Rydberg blockade on a 17-site patch of the square lattice, at detuning Δ = 4

17 atoms sit on a square grid of spacing 1 (dots are empty):
  .  .  1  2
  .  .  3  4
  5  6  7  .
  8  9 10  .
 11 12 13  .
  .  . 14 15
  .  . 16 17
A radius of 2.1 blockades 48 pairs. No such pair may be doubly excited. In units of half the Rabi frequency, H = −Σ σˣᵢ − Δk on the allowed configurations, where k counts excited atoms and Δ = 4. Bound the lowest energy E₀.

Bounds, including those on Hψ/ψ, ⟨k⟩ and the cliques' levels, are rounded outwards (lower ones down, upper ones up) unless marked ≈. Widths come from the printed bounds.

Keeping the blockade only inside the cliques {1,2,3,4}, {5,7}, {6,8,9,10,12}, {11,13}, {14,15,16,17} enlarges the space, which can only lower the energy. Each clique is then a superatom whose drive grows as √size, with lowest level −(4 + √(16 + 4×5))/2 = −5, −(4 + √(16 + 4×4))/2 > −4.829 and −(4 + √(16 + 4×2))/2 > −4.45, so E₀ ≥ −5 − 2×4.829 − 2×4.45 = −23.558.

Off-diagonal elements are ≤ 0, so E₀ ≥ min Hψ/ψ for any ψ > 0 (Barta). The N(k) configurations with k excitations leave at most F(k) atoms free to be excited. Take ψ = 1.09ᵏ. Then Hψ/ψ (last column) is lowest for an excited set that leaves the most free:
k | N | such a set | its free atoms | F | −k/1.09 − 4k − 1.09F ≥
0 | 1 | {} | {1…17} | 17 | −18.53
1 | 17 | {2} | {5…17} | 13 | −19.09
2 | 88 | {2,17} | {5…13} | 9 | −19.65
3 | 159 | {1,6,11} | {14,15,16,17} | 4 | −19.12
4 | 64 | {1,5,10,15} | {} | 0 | −19.67
So this ψ gives E₀ ≥ −19.67. From above, ψ = 2.1ᵏ weights the rows by N×4.41ᵏ ≈ 1, 75.0, 1711, 13,637, 24,207. The unrounded weights give ⟨k⟩ ≥ 3.563, so E₀ ≤ −(4 + 2/2.1)⟨k⟩ ≤ −17.64.

Now let ψ be any function of k. Barta gives E₀ ≥ −19.45 if every ratio r(k) = ψ(k+1)/ψ(k) has F(k)r(k) ≤ 19.45 − 4k − k/r(k−1). Rounding each down:
  r(0) = 19.45/17 → 1.144
  r(1) = (19.45 − 4 − 1/1.144)/13 → 1.121
  r(2) = (19.45 − 8 − 2/1.121)/9 → 1.073
  r(3) = (19.45 − 12 − 3/1.073)/4 → 1.163
and finally 19.45 − 16 − 4/1.163 ≈ 0.011 ≥ 0. This is a tridiagonal eigenproblem with squared off-diagonals (k+1)F(k) = 17, 26, 27, 16. Rayleigh's upper bound replaces F(k) by its mean (k+1)N(k+1)/N(k), giving 17, 2²×88/17 ≈ 20.7, 3²×159/88 ≈ 16.3, 4²×64/159 ≈ 6.44.

Or each excited atom brings its own factor:
atoms | neighbours | factor | true occupation ≈
2, 17 | 2: {1,3,4} | 1.21 | 0.41
1, 4, 15, 16 | 1: {2,3,4,7} | 1.21 | 0.21
5, 11 | 5: {6,7,8,9,11} | 1.19 | 0.41
3, 14 | 3: {1,2,4,6,7,10} | 1.21 | 0.04
8 | 8: {5,6,9,10,11,12} | 1.19 | 0.04
6, 12 | 6: {3,5,7,8,9,10,12} | 1.19 | 0.20
7, 13 | 7: {1,3,4,5,6,9,10,13} | 1.19 | 0.10
9 | 9: {5,6,7,8,10,11,12,13} | 0.18 | 0.001
10 | 10: {3,6,7,8,9,12,13,14} | 1.19 | 0.32
Of the 329 configurations, none is worse than the first of these three:
  none excited, all free: −8×1.21 − 8×1.19 − 0.18 ≥ −19.380
  {2} excited, {5…17} free: −4 − 1/1.21 − 8×1.19 − 0.18 − 4×1.21 ≥ −19.367
  {2,17} excited, {5…13} free: −8 − 2/1.21 − 8×1.19 − 0.18 ≥ −19.353
So E₀ ≥ −19.380, against −19.67 with one factor.

Barta's and Rayleigh's bounds, each optimized separately, with parameters counted after symmetry and widths relative to the 2.2925 that driving provably gains below −16:
  ψ(k), from the two tridiagonal eigenvalues (4 parameters): [−19.4429, −17.7294], 75%
  a factor per excited atom (9 parameters): [−19.3399, −18.1865], 50%
  × a function of k (12 parameters): [−19.2393, −18.1909], 46%
  × a factor per free atom (20 parameters): [−18.4592, −18.2799], 7.8%
  × pair factors at distance 2 in the blockade graph (34 parameters): [−18.4197, −18.2825], 6.0%
  eigenvector (all 329 configurations): [−18.2926, −18.2925]

With 34 parameters, the ψ found by minimizing ⟨H⟩ has min Hψ/ψ ≈ −23.00, while Barta's best ψ has ⟨H⟩ ≈ −18.25.

Eigenvectors also give E₀ ≥ −17.4152 at Δ = 3.75 and −19.181 at 4.25. By concavity in Δ, the ground state's ⟨k⟩ lies between 4(18.2925 − 17.4152) = 3.5092 and 4(19.181 − 18.2925) = 3.554. So a measurement finds one of the 64 maximum independent sets with probability ≥ ⟨k⟩ − 3 ≥ 0.5092 (numerically 0.61).